A one-dimensional cluster A₃B₂ with contact forces

The real line holds three bosons A of mass 4 and two bosons B of mass 1. H = Σpᵢ²/2mᵢ + Σgᵢⱼδ(xᵢ − xⱼ) over ten pairs (ħ = 1), where g(AA) = −4, g(AB) = −3 and g(BB) = 1. Is A₃B₂ stable, and where is the bottom E of its spectrum?

Decimal bounds, including those on the margin of stability, are rounded outwards (lower ones down, upper ones up). Percentages come from the printed bounds.

A pair of reduced mass μ has the cusp exp(−κ|x|), with κ = −μg: κ(AA) = 4 × 2 = 8, κ(AB) = 3 × 4/5 = 12/5 and κ(BB) = −1 × 1/2 = −1/2. So A₂ is bound at −½ × 8 × 4 = −16 and AB is bound at −½ × 12/5 × 3 = −18/5.

Hall–Post: the internal kinetic energy is the sum of the pairs' relative ones with weights (mᵢ + mⱼ)/14, and each weight divides that pair's energy. Dropping the BB repulsion leaves E ≥ −3 × 16/(4/7) − 6 × (18/5)/(5/14) = −3612/25 = −144.4800.

Barta: E is at least the least Hψ/ψ of any positive ψ. The product ψ of the ten cusps cancels every δ, and decays in each gap at the rate a = Σκ of the pairs spanning it. With vᵢ = −∂ᵢ ln ψ/mᵢ, the six orderings up to reflection have
ordering | a | v | Hψ/ψ = −Σ½mv² | probability, rounded to sum to 1
AAABB | 104/5, 128/5, 72/5, 67/10 | −26/5, −6/5, 14/5, 77/10, 67/10 | −1352/25 − 72/25 − 392/25 − 5929/200 − 4489/200 = −12473/100 | 0.2646
AABAB | 104/5, 128/5, 227/10, 67/10 | −26/5, −6/5, 29/10, 4, 67/10 | −1352/25 − 72/25 − 841/200 − 32 − 4489/200 = −11561/100 | 0.1678
AABBA | 104/5, 128/5, 227/10, 104/5 | −26/5, −6/5, 29/10, 19/10, 26/5 | −1352/25 − 72/25 − 841/200 − 361/200 − 1352/25 = −2341/20 | 0.0540
ABAAB | 104/5, 227/10, 227/10, 67/10 | −26/5, −19/10, 0, 4, 67/10 | −1352/25 − 361/200 − 32 − 4489/200 = −11033/100 | 0.1893
ABABA | 104/5, 227/10, 227/10, 104/5 | −26/5, −19/10, 0, 19/10, 26/5 | −1352/25 − 361/200 − 361/200 − 1352/25 = −11177/100 | 0.0305
BAAAB | 67/10, 227/10, 227/10, 67/10 | −67/10, −4, 0, 4, 67/10 | −4489/200 − 32 − 32 − 4489/200 = −10889/100 | 0.2938
The least value, in AAABB, proves E ≥ −12473/100 = −124.7300. The probabilities go as 1/Πa, halved for ABABA and BAAAB with no separate mirror image, and averaging with their unrounded values gives E ≤ −115.0099.

The v need not be a gradient. Squaring ∂ᵢ + mᵢvᵢ proves E ≥ −max Σ½mv² whenever the separation speeds of two neighbours, before and after their exchange, add up to at least −2g: 8 for AA, 6 for AB and −2 for BB. The optimum rounds to this, with v reversed and negated in mirror images.
ordering | v | Σ½mv²
AAABB | −5.1, −1.1, 2.9, 7.11, 6.11 | 115.2021
AABAB | −5.18, −1.18, 2.32, 4.11, 6.7 | 115.37
AABBA | −5.16, −1.16, 2.78, 1.78, 5.19 | 115.263
ABAAB | −5.26, −2.42, 0.08, 4.08, 6.87 | 115.16745
ABABA | −5.27, −2.06, 0, 2.06, 5.27 | 115.3352
BAAAB | −7.16, −4, 0, 4, 7.16 | 115.2656
In AAABB, for instance, AA has 2 × 4 = 8, AB has 4.21 + 1.79 = 6 with AABAB and BB has 2 × (−1) = −2. Hence E ≥ −115.37.

For an upper bound, let the rate in a gap depend freely on the two groups that it separates: a = 20.7 for A–A₂B₂, 6.8 for B–A₃B, 25.4 for A₂–AB₂, 22.9 for AB–A₂B and 13.9 for B₂–A₃.
ordering | probability | v | Σ½mv² | contacts Σga
AAABB | 0.2766 | −5.175, −1.175, 2.875, 7.1, 6.8 | 121.2 | −82.8 − 101.6 − 41.7 + 6.8 = −219.3
AABAB | 0.1679 | −5.175, −1.175, 2.5, 4.025, 6.8 | 115.0 | −82.8 − 76.2 − 68.7 − 20.4 = −248.1
AABBA | 0.0552 | −5.175, −1.175, 2.5, 2.2, 5.175 | 115.4 | −82.8 − 76.2 + 22.9 − 62.1 = −198.2
ABAAB | 0.1862 | −5.175, −2.2, 0, 4.025, 6.8 | 111.5 | −62.1 − 68.7 − 91.6 − 20.4 = −242.8
ABABA | 0.0306 | −5.175, −2.2, 0, 2.2, 5.175 | 112.0 | −62.1 − 68.7 − 68.7 − 62.1 = −261.6
BAAAB | 0.2835 | −6.8, −4.025, 0, 4.025, 6.8 | 111.0 | −20.4 − 91.6 − 91.6 − 20.4 = −224
The unrounded entries give E ≤ −115.1134, and sums of 3, 8 and 24 such functions, with identical particles told apart and then symmetrized, give −115.1290, −115.1619 and −115.1744 (4.7 s).

Against E ≤ −115.1744, relative gaps are 25% for Hall–Post, 8.3% for Barta and 0.064% for the unrounded v, whose bound is −115.2485 (20 ms). Dropping the BB repulsion lowers that to −118.443. Uncertified, the optimum's multipliers (and the trial state) give probability 0.295 (0.285) to AAABB, 0.269 (0.276) to BAAAB and 0.183 (0.186) to ABAAB, the trial state's three likeliest orderings, while ⟨δ⟩ is 11.55 (11.56) for AA, 5.27 (5.27) for AB and 3.03 (3.10) for BB.

The same bound on the fragments gives thresholds of at least −91.0161 for B + A₃B, −64 for B₂ + A₃, at least −39.3208 for A + A₂B₂, at least −32.2062 for AB + A₂B and at least −22.2500 for A₂ + AB₂. So A₃B₂ is stable, by at least 24.1583, or about 21% of |E|.